The saturation field of a spin-(½, 3/2) Heisenberg strip with two sites, one triangle and one square per cell

Each cell n ∈ ℤ has spins aₙ and bₙ of lengths ½ and 3/2 (ħ = 1), and

H = H₀ − h Sᶻ_total, with H₀ = Σₙ [aₙ·bₙ − 0.75 (aₙ·aₙ₊₁ + bₙ·aₙ₊₂) + aₙ·bₙ₊₁].

Bracket h_sat, the least h at which the polarized state is a ground state.

Bounds are rounded outwards (lower ones down, upper ones up), but values after ≈ are rounded to the nearest.

The polarized state has ⟨H₀⟩ = 2 × 3/4 − 0.75 × 1/4 − 0.75 × 3/4 = 0.75 per cell. A magnon (one spin lowered by a step) of momentum k costs an eigenvalue of h + T, where the Hermitian matrix T has

T_aa = −1.125 − 0.75 cos k, T_bb = −0.625, T_ab = √3 (0.5 + 0.5 e^(ik) − 0.375 e^(−2ik)).

With u = cos k, det(h + T) = h² − 0.75uh − 1.75h + 4.5u³ + 2.25u² − (141/32)u − 75/32. This is h(h − 2.5) at k = 0 and h² − h − 0.1875 at k = π. Over all k, the largest root in h occurs at k ≈ 0.310π. Below it a magnon lowers the energy, so h_sat ≥ h₁ ≈ 3.204595.

For each spin let ν = s − Sᶻ and β = S⁺/√(2s). Then, summing the quadratic form over sites, H = const + β†(h + T)β + V, with

V = Σₙ [ν(aₙ)ν(bₙ) − 0.75 [ν(aₙ)ν(aₙ₊₁) + ν(bₙ)ν(aₙ₊₂)] + ν(aₙ)ν(bₙ₊₁) + (h − 0.625) ν(bₙ)(ν(bₙ) − 1)/3].

Magnons attract through ν(aₙ)ν(aₙ₊₁) and ν(bₙ)ν(aₙ₊₂), so h₁ might not suffice.

From above, H is the sum of the translates of

K = (1/2) (a₂·b₂ + a₃·b₃) − (3/4) (a₂·a₃ + b₁·a₃) + a₂·b₃ − h[(1/2) (aᶻ₂ + aᶻ₃) + (1/3) (bᶻ₁ + bᶻ₂ + bᶻ₃)],

whose polarized state lies below all its states with 1, 2, 3 and 4 magnons beyond h ≈ 5.6262, 3.938, 3.015 and 2.421 respectively (no larger number needs more than the highest of these), so h_sat ≤ 5.627. Adding to K the best terms that cancel between translates gives 3.20460.

So 3.20459 ≤ h_sat ≤ 3.20460, which is within 0.00001 of h₁. The upper bound comes from K with the best terms added, by a separate certificate that is not printed.

With coupling g on aₙ·aₙ₊₁ + bₙ·aₙ₊₂, the cluster a₁…b₃ confirms each h₁ as h_sat to 0.00001:

g | h₁ | reached at
−0.375 | 3.4843 | k ≈ 0.280π
−1.125 | 2.9965 | k ≈ 0.320π
−1.5 | 2.8340 | k ≈ 0.324π
−2.25 | 2.5917 | k ≈ 0.328π
−3 | 2.4121 | k ≈ 0.327π